Barta's bound for the XY model on a 20-site fragment of the honeycomb lattice

For 20 spins 1/2, H = Σ (SᵢˣSⱼˣ + SᵢʸSⱼʸ) over 23 bonds: 1–2, 1–4, 2–5, 3–4, 3–7, 4–8, 5–6, 5–9, 6–10, 7–11, 8–9, 8–12, 9–13, 10–14, 11–12, 11–15, 12–16, 13–14, 13–17, 14–18, 16–17, 16–19, 17–20. Bound the lowest energy E with total Sᶻ = 0, and the step from E to the lowest energy with Sᶻ = 1.

Bounds are rounded outwards (lower ones down, upper ones up) unless marked “about”, and the stars' minima are rounded down. Errors and the step's range come from the printed bounds.

Rotating the sublattice {1,3,5,8,10,11,13,16,18,20} by π about z (Marshall) makes every exchange element −1/2, so E ≥ min Hψ/ψ for any ψ > 0 on the 184,756 configurations with 10 spins down. If a counts antiparallel bonds, ψ = 1 has Hψ/ψ = −0.5a. As a is at most 23 and averages 23×2×10×10/(20×19) = 230/19, −11.5 ≤ E ≤ −6.052.

Take ψ = tᵃ with t = 1.19. Exchanging an antiparallel bond's spins adds −½t^(the change in a) to the diagonal energy. The worst configuration at each a:
a | configurations | down spins of the worst | Hψ/ψ
23 | 2 | {2,4,6,7,9,12,14,15,17,19} | −½(7t⁻² + 6t⁻³ + 10t⁻⁴) ≥ −6.746
21 | 28 | {1,3,5,8,10,11,13,17,18,19} | −½(3 + 9t⁻² + 6t⁻³ + 3t⁻⁴) ≥ −7.206
20 | 62 | {1,2,3,6,9,11,12,14,17,19} | −½(t + 2 + 3t⁻¹ + 7t⁻² + 2t⁻³ + 5t⁻⁴) ≥ −7.168
19 | 486 | {1,3,5,9,10,11,12,17,18,19} | −½(5 + 6t⁻¹ + 7t⁻² + t⁻⁴) ≥ −7.742
18 | 1058 | {2,3,6,7,8,9,14,15,16,17} | −½(2t + 7 + 5t⁻² + 3t⁻³ + t⁻⁴) ≥ −7.595
17 | 3720 | {2,4,5,7,8,10,14,15,16,17} | −½(12 + 4t⁻¹ + t⁻²) ≥ −8.034
16 | 7876 | {1,2,7,8,9,10,15,16,17,18} | −½(2t + 12 + 2t⁻¹) ≥ −8.031
15 | 14,968 | {2,3,4,6,12…17} | −½(t⁴ + 3t² + 5 + 4t⁻¹ + 2t⁻²) ≥ −8.014
14 | 23,264 | {3,4,5,6,12,13,15,16,17,18} | −½(4t² + 2t + 8) ≥ −8.023
13 | 28,572 | {2…6,12,15,16,17,18} | −½(t⁴ + 5t² + 6 + t⁻¹) ≥ −7.964
12 | 30,648 | {1,2,6,7,11,12,13,14,16,17} | −½(2t⁴ + t³ + 4t² + t + 1 + 2t⁻¹ + t⁻²) ≥ −7.969
11 | 28,044 | {1,4,7,8,9,10,13,14,15,19} | −½(3t⁴ + 4t² + t + 1 + t⁻¹ + t⁻²) ≥ −7.709
10 | 21,156 | {1,2,7,10…14,16,17} | −½(2t⁴ + 2t³ + 6t²) ≥ −7.939
9 | 13,976 | {1,2,10…17} | −½(2t⁴ + 3t³ + 4t²) ≥ −7.366
8 | 7028 | {1,4,8…15} | −½(3t⁴ + 2t³ + 3t²) ≥ −6.818
7 | 2694 | {1,2,4,8,10,12,14,16,18,19} | −½(4t⁴ + 2t³ + t²) ≥ −6.404
6 | 954 | {1,2,5,6,10,11,12,15,16,19} | −½(3t⁴ + 3t³) ≥ −5.536
5 | 172 | {1,2,3,4,7,10,11,14,15,18} | −½(3t⁴ + t³ + t²) ≥ −4.559
4 | 46 | {1…7,10,11,15} | −½(3t⁴ + t³) ≥ −3.851
3 | 2 | {1,3,4,7,8,11,12,15,16,19} | −½(2t⁴ + t²) ≥ −2.714
So E ≥ −8.034. Raising t worsens the row a = 16, and lowering it a = 17. Numerically, those values of a hold 16% and 15% of the true state's weight.

For comparison, a star of d bonds with Sᶻ = m has its lowest level at −Δ/4 − ½√((d+1)²/4 + (Δ² − 1)m²) if |m| ≤ (d − 1)/2, where Δ = 0 is the zz coupling. Its polarized states, at Δd/4, lie higher. H is the sum of the stars of 1, 2 and 3 bonds around {1,3,5,8,10,11,13,16,18,20}, with the minima −2/4, −½√(1.5² − 1×0.5²) and −4/4, so E ≥ −2×0.5 − 3×0.708 − 5×1 = −8.124.

The eigenvector certifies −6.92255 ≤ E ≤ −6.92254. Barta's and Rayleigh's bounds, each optimized, with parameters counted after symmetry and errors relative to that upper end:
  tᵃ (1 parameter, 0.4 s): −8.031 (16%) and −6.703 (3.2%)
  a factor per bond (13 parameters, 0.8 s): −7.760 (12%) and −6.773 (2.2%)
  + pairs at distance 2 (31 parameters, 2 s): −7.351 (6.2%) and −6.874 (0.70%)
  + all pairs (90 parameters, 15 s): −7.119 (2.8%) and −6.9132 (0.13%)
Rayleigh's best t is about 1.255, and at its unrounded value Barta's bound is about −9.2.

With 9 spins down, such functions give [−7.066, −6.845]. So by them alone the step lies between −7.066 + 6.9132 = −0.1528 and −6.845 + 7.119 = 0.274, which doesn't even show its sign. That sector's eigenvector certifies [−6.85604, −6.85603], and the two eigenvectors narrow the difference to [0.0665, 0.06652].